Two electrons in a triple well, in one dimension

Two electrons (ħ = m = 1) move in the continuum on the whole line, in the potential v(x) = −3 exp(−(x + 3)²/0.5625) − 3.5 exp(−x²/0.5625) − 3.5 exp(−(x − 3)²/0.5625). They have the softened Coulomb repulsion w(r) = 0.5/√(r² + 0.25). E is the lowest singlet, and E′ the lowest triplet.

Bounds, including those on v and orbital energies, are rounded outwards (lower ones down, upper ones up). Tabulated gaps come from the printed numbers.

Cutting the line at ±7 with Neumann conditions can only lower E, and v ≥ −0.001 outside. With one or two electrons out there, their repulsion dropped and the rest bounded as below, the energy is at least −2.097 − 0.001 = −2.098 or −2 × 0.001 = −0.002. So a lower bound for |x| < 7 holds on the whole line, up to −2.098.

Inside the cuts, orbitals 1 to 4 have energies of at least −2.097, −2.047, −1.699, −0.221. Dropping w gives E ≥ −2 × 2.097 = −4.194.

A preliminary trial state gives E ≤ −3.97. Bazley's inequality w ≥ P[P(w + c)⁻¹P]⁻¹P − c holds for any projection P and shift c > 0. If P keeps the orbital products with energy under the cutoff −3.97 + c, all others stay at or above −3.97, and a finite matrix gives the bound. For the orbitals (1,1) alone, ⟨w⟩ ≈ 0.443 would become 1/1.934 − 0.2 ≈ 0.317 at c = 0.2. The cutoff −3.77 keeps (1,1), (1,2), (1,3) and (2,2), where 1/(w + 0.2) ≈ [[1.934, 0.047, 0.087, −0.769], [0.047, 1.178, −0.093, −0.060], [0.087, −0.093, 3.077, 0.011], [−0.769, −0.060, 0.011, 1.949]]. From unrounded entries and orbital energies, H becomes [[−3.779, −0.014, −0.019, 0.242], [−0.014, −3.491, 0.026, 0.021], [−0.019, 0.026, −3.669, −0.008], [0.242, 0.021, −0.008, −3.684]], which gives −3.980. The final trial state's main configurations in the first eight orbitals have these uncertified weights.
orbitals | energy | in that matrix's lowest state | in the final trial state
(1,1) | −2 × 2.097 = −4.194 | 0.5944 | 0.5921
(2,2) | −2 × 2.047 = −4.094 | 0.4028 | 0.4043
(1,2) | −2.097 − 2.047 = −4.144 | 0.0022 | 0.0022
(1,3) | −2.097 − 1.699 = −3.796 | 0.0006 | 0.0007
(1,4) | −2.097 − 0.221 = −2.318 | left out | 0.0004
all others | – | under 0.0005 | 0.0003

Rayleigh–Ritz with walls at ±7 gives upper bounds, and gaps are relative to w's effect, 0.219.
c | cutoff | Neumann states | lower | upper | gap | time
0.2 | −3.77 | 4 | −3.9795 | −3.9743 | 2.4% | 20 ms
2 | −1.97 | 11 | −3.97560 | −3.97526 | 0.16% | 30 ms
5 | 1.03 | 54 | −3.975494 | −3.975470 | 0.011% | 30 ms
10 | 6.03 | 138 | −3.9754888 | −3.9754817 | 0.0032% | 50 ms
So −3.9754888 ≤ E ≤ −3.9754817. Even without w, the enclosures of the orbital energies would leave a gap of 3.0×10⁻⁶. Removing one electron leaves one electron in [−2.09658, −2.09657], costing 1.8789017 to 1.8789188.

The same method encloses the other state.
state | bound without w (inside the cuts) | main orbitals and weight | lower | upper | minus E
lowest triplet | −4.144 | (1,2), over 99% | −3.971044 | −3.971028 | [0.0044377, 0.0044608]

Other repulsions give:
w | E | E′ − E
0.05/√(r² + 0.25) | [−4.15575, −4.15573] | [0.02974, 0.02977]
0.125/√(r² + 0.25) | [−4.11657, −4.11656] | [0.01653, 0.01656]
0.25/√(r² + 0.25) | [−4.06586, −4.06585] | [0.00897, 0.00900]
0.75/√(r² + 0.25) | [−3.88865, −3.88864] | [0.00278, 0.00280]